Certifying the spin gap of a C₁₀H₁₀ non-Kekulé diradical with one hexagon in the Hubbard model

The molecule is C₁₀H₁₀, with the SMILES [CH2]C(=C)c1cccc([CH2])c1. Its 10 carbons, numbered in that order, have one π orbital each, and the 10 bonds are 1–2–3, 4–5–6–7–8–9, 2–4, 4–10 and 8–10. The Hamiltonian is H = −t Σ hᵢⱼ + U Σ nᵢ↑nᵢ↓, where hᵢⱼ = Σσ (c†ᵢσ cⱼσ + h.c.) hops along a bond. Here t = 1 and U = 1, so energies are in units of t.

For 10 π electrons in this finite lattice model, E(S) is the lowest energy with total spin S. Which spin lies lowest, and by how much?

Bounds are rounded outwards (lower ones down, upper ones up). Gaps and ratios come from the rounded numbers.

The Hückel levels are ±2.2428, ±1.6927, ±1.1919, ±0.8269 and 0 (twice), so 10 free electrons leave an open shell, with two in the two orbitals at 0. That level is spanned by |1⟩ − |3⟩ and |5⟩ − |7⟩ + 2|9⟩ − |10⟩, which share no atom. Atoms 1, 3, 4, 6 and 8 form one sublattice, against five in the other, so Lieb's theorem gives S = 0, but not the size of the gap. The table has the first four of the six possible spins.

S | multiplets | free electrons | E(S) ≤ (Lanczos vector)
0 | 19,404 | −11.91 | −9.8129
1 | 29,700 | −11.91 | −9.8064
2 | 12,375 | −10.25 | −8.4449
3 | 1,925 | −7.87 | −6.4746

The trial states suggest Δ = E(1) − E(0) ≈ 0.0065, but a positive lower bound on Δ needs a lower bound on E(1) above −9.8129. We minimize ⟨H⟩ over moments for which ⟨A†B⟩ is a positive semidefinite matrix, and verify the dual solution in interval arithmetic. The sector enters as ⟨A†Z⟩ = 0 for Z = Σnᵢ − 10 and the total Sᶻ − S and S⁺, which annihilate a multiplet's top state. Moments are averaged over particle–hole conjugation and the symmetry (1↔3). Rung 0 draws A and B from 1, cᵢσ, nᵢ, nᵢ↑nᵢ↓, cᵢ↑cᵢ↓ and the spins Sᵢ, and each later rung adds a family, all together with adjoints, spin-rotated images and i ↔ j.

rung | added | moments | seconds | E(0) ≥ | E(1) ≥ | Δ ≥ | Δ ≤
0 | – | 177 and 313 | 0.3 | −11.9087 | −11.9087 | −2.0958 | 2.1023
1 | nᵢ↓cᵢ↑ on the 10 atoms | 230 and 423 | 0.3 | −10.0990 | −9.9048 | −0.0919 | 0.2926
2 | Sᶻᵢcⱼ↑ + S⁻ᵢcⱼ↓ on the 10 bonds | 420 and 838 | 1.4 | −9.9214 | −9.8546 | −0.0417 | 0.1150
3 | Sᶻᵢcₖ↑ + S⁻ᵢcₖ↓ on the 13 pairs i, k two bonds apart | 854 and 1768 | 6.5 | −9.8549 | −9.8326 | −0.0197 | 0.0485
4 | c†ᵢσ cⱼσ′ and cᵢσ cⱼσ′ on the 10 bonds | 1069 and 2232 | 12 | −9.8538 | −9.8311 | −0.0182 | 0.0474
5 | nᵢcⱼ↑ on the 10 bonds | 1463 and 3080 | 28 | −9.8490 | −9.8272 | −0.0143 | 0.0426
6 | c†ⱼ↓cᵢ↑cᵢ↓ on the 10 bonds | 1957 and 4128 | 41 | −9.8386 | −9.8186 | −0.0057 | 0.0322

No rung proves Δ > 0: the last leaves 0.0122 between the bounds on E(1), which is 1.9 times the expected gap. The differences of each rung's two lower bounds, 0.1942, 0.0668, 0.0223, 0.0227, 0.0218 and 0.0200 from rung 1 on, are only estimates. At rung 3, a rotation-invariant mixture with only ⟨S²⟩ ≥ 2 has 854 moments and gives E(1) ≥ −9.8557, a loss of 0.0231. Keeping Sᶻ = 1 but dropping the condition on S⁺ gives −9.8327, a loss of 0.0001.

Some uncertified moments at rung 6, beside the symmetry-averaged trial states', are:

moment | S = 0, optimum | S = 0, trial | S = 1, optimum | S = 1, trial
⟨Sᶻ₁⟩ | 0.000 | 0.000 | 0.270 | 0.270
⟨Sᶻ₂⟩ | 0.000 | 0.000 | −0.034 | −0.035
⟨Sᶻ₄⟩ | 0.000 | 0.000 | −0.008 | −0.009
⟨Sᶻ₅⟩ | 0.000 | 0.000 | 0.067 | 0.068
⟨Sᶻ₆⟩ | 0.000 | 0.000 | −0.013 | −0.015
⟨Sᶻ₇⟩ | 0.000 | 0.000 | 0.074 | 0.074
⟨Sᶻ₈⟩ | 0.000 | 0.000 | −0.023 | −0.025
⟨Sᶻ₉⟩ | 0.000 | 0.000 | 0.324 | 0.328
⟨h₁₂⟩ | 1.290 | 1.293 | 1.293 | 1.296
⟨h₂₄⟩ | 0.712 | 0.703 | 0.700 | 0.692
⟨h₄₅⟩ | 1.176 | 1.186 | 1.188 | 1.191
⟨h₄,₁₀⟩ | 1.289 | 1.287 | 1.284 | 1.291
⟨h₅₆⟩ | 1.270 | 1.283 | 1.283 | 1.284
⟨h₆₇⟩ | 1.373 | 1.366 | 1.361 | 1.365
⟨h₇₈⟩ | 1.064 | 1.067 | 1.072 | 1.073
⟨h₈₉⟩ | 1.172 | 1.162 | 1.156 | 1.154
electrons per orbital at −1.1919 | 1.982 | 1.982 | 1.981 | 1.982
electrons per orbital at −0.8269 | 1.966 | 1.971 | 1.968 | 1.976
electrons per orbital at 0.0000 | 1.000 | 1.000 | 1.000 | 1.000
electrons per orbital at 0.8269 | 0.034 | 0.029 | 0.032 | 0.024

For other values of U the first rungs give these lower bounds on Δ.

U | E(0) ≤ | E(1) ≤ | difference | rung 1 | rung 2 | rung 3 | rung 4
2 | −8.070 | −8.052 | 0.018 | −0.312 | −0.124 | −0.069 | −0.065
4 | −5.563 | −5.529 | 0.034 | −0.703 | −0.283 | −0.158 | −0.154
8 | −3.170 | −3.138 | 0.032 | −0.794 | −0.320 | −0.144 | −0.142
16 | −1.650 | −1.631 | 0.019 | −0.528 | −0.198 | −0.064 | −0.064